Casimir bounds for V₈ as a singly bridged double cubane

All 8 sites are V⁴⁺ (s = 1/2). H = Σ J Sᵢ·Sⱼ over 13 bonds (model values, cm⁻¹):
J = 200 on 4–5
J = 40 on 1–2, 1–3, 1–4, 2–3, 2–4, 3–4, 5–6, 5–7, 5–8, 6–7, 6–8, 7–8
Bound E₀, the lowest of its 256 energies, by splitting H into solvable pieces.

Bounds are rounded outwards (lower ones down, upper ones up). Gaps, the slack and its shares come from the printed numbers.

If H is a sum of pieces, E₀ is at least the sum of their lowest eigenvalues. S(A) sums the spins on the sites A, so S(A)² = Σ s(s+1) + 2Σ Sᵢ·Sⱼ. Two such spins of sizes a and b, coupled to c (written a ⊗ b → c), have S(A)·S(B) = [c(c+1) − a(a+1) − b(b+1)]/2. Images are under the 72 symmetries generated by (2 3), (7 8), (6 7), (1 2) and (1 6)(2 7)(3 8)(4 5).

Minimizing each bond, E₀ ≥ −12×40×(1/2)×(1/2 + 1) − 200×(1/2)×(1/2 + 1) = −510. That would need S₄·S(1,2,3,5) = −4×0.75 = −3, below its minimum −1.5.

A star is a site with some of its neighbours. A linear program shares the couplings among stars:
  10 S₄·S(1,2,3,5) ≥ −10×(1/2)×(2 + 1) = −15; likewise S₅·S(4,6,7,8)
  20 S₁·S(2,3) ≥ −20×(1/2)×(1 + 1) = −20; likewise S₂·S(1,3), S₃·S(1,2), S₆·S(7,8), S₇·S(6,8) and S₈·S(6,7)
  30 S₄·S(1,5) ≥ −30×(1/2)×(1 + 1) = −30; likewise S₄·S(2,5), S₄·S(3,5), S₅·S(4,6), S₅·S(4,7) and S₅·S(4,8)
Pairs in several pieces get their full J: 2×20 = 40 on 1–2; 30 + 10 = 40 on 1–4; 6×30 + 2×10 = 200 on 4–5 (and pairs equivalent by symmetry). So E₀ ≥ −2×15 − 6×20 − 6×30 = −330. No weights do better: ⟨Sᵢ·Sⱼ⟩ = −0.5 on 1–2, 1–3, 2–3, 6–7, 6–8, 7–8; −0.25 on 1–4, 2–4, 3–4, 5–6, 5–7, 5–8; −0.75 on 4–5 obeys all such inequalities at this energy. But it makes S(1,2,3)² = 2.25 + 2×(−3×0.5) = −0.75, below its minimum 0.75.

Adding triangles and tetrahedra:
  20 S(1,2,3,4)² ≥ 0; likewise S(5,6,7,8)²
  200 S₄·S₅ ≥ −200×(1/2)×(1/2 + 1) = −150
Subtract the squares' s(s+1) terms, 160×0.75 = 120. So E₀ ≥ −150 − 120 = −270. Bicliques such as S(1,2)·S(3,4) gain nothing.

S(A)², S(B)² and S(A)·S(B) commute, so mixed pieces are solvable too, bonded or not:
  40 S₄·S(1,2,3,5) + 5 S(1,2,3,5)² is least at 1/2 ⊗ 2 → 3/2: 40×(−1.5) + 5×6 = −30 [2 images]
  −10 S₄·S(6,7,8) + 15 S(6,7,8)² is least at 1/2 ⊗ 1/2 → 1: −10×0.25 + 15×0.75 = 8.75 [2 images]
  120 S₄·S₅ ≥ −120×(1/2)×(1/2 + 1) = −90
Pairs in several pieces get their full J: 30 + 10 = 40 on 1–2; 10 − 10 = 0 on 1–5; 120 + 2×40 = 200 on 4–5 (and pairs equivalent by symmetry). Subtract the squares' s(s+1) terms, 130×0.75 = 97.5. So E₀ ≥ −2×30 + 2×8.75 − 90 − 97.5 = −230.

Any state's mean energy bounds E₀ from above. A collinear state with 2, 3, 5, 6 down frustrates 1–4, 2–3, 5–6, 7–8 and gives −50 − 8×10 + 4×10 = −90. In a coupled state Sᵢ acts as gᵢS(A) (projection theorem), with g = 1 at first. Joining A to B adds the energy K times the product S(A)·S(B), where K = Σ J gᵢgⱼ over the bonds between them:
  S₁ with S₆, 1/2 ⊗ 1/2 → 0: product (0 − 0.75 − 0.75)/2 = −0.75, K = 0, energy 0.
  S₂ with S₃, 1/2 ⊗ 1/2 → 0: product (0 − 0.75 − 0.75)/2 = −0.75, K = 40, energy −30.
  S₇ with S₈, 1/2 ⊗ 1/2 → 0: product (0 − 0.75 − 0.75)/2 = −0.75, K = 40, energy −30.
  S₄ with S₅, 1/2 ⊗ 1/2 → 0: product (0 − 0.75 − 0.75)/2 = −0.75, K = 200, energy −150.
So E₀ ≤ −2×30 − 150 = −210, with S = 0.

method | certified E₀ | relative gap to −217.1779
13 bonds | ≥ −510.00 | 135%
+ 46 stars | ≥ −330.00 | 52%
+ 10 triangles and tetrahedra | ≥ −270.00 | 24%
+ 6 bicliques | ≥ −270.00 | 24%
5 pieces as above | ≥ −230.00 | 5.9%
SDP, ⟨O†O⟩ ≥ 0 for O linear in the spins (5 moments, <0.1 s) | ≥ −270.01 | 24%
SDP, O quadratic (19 moments, <0.1 s) | ≥ −217.1780 | <0.001%
collinear | ≤ −90.00 | 59%
coupled | ≤ −210.00 | 3.3%
diagonalization (blocks ≤ 28, <0.1 s) | −217.1780 to −217.1779 | 0

Uncertified ⟨Sᵢ·Sⱼ⟩, averaged over images, in one of the degenerate ground states (coupled state in brackets): −0.250 (−0.250) on 1–2, −0.064 (0.000) on 1–4, −0.709 (−0.750) on 4–5. The last split's slack, −217.1779 + 230 = 12.8221, divides among its pieces by how far their means in that state (from unrounded correlations) exceed their minima:
piece | mean | minimum | share with images
40 S₄·S(1,2,3,5) + 5 S(1,2,3,5)² | −27.04 | −30 | 46%
120 S₄·S₅ | −85.06 | −90 | 39%
−10 S₄·S(6,7,8) + 15 S(6,7,8)² | 9.74 | 8.75 | 15%

Diagonalization finds S = 0 for the ground state. It puts other total spins, led by 1, above −211.99, so at least 5.1879 cm⁻¹ higher.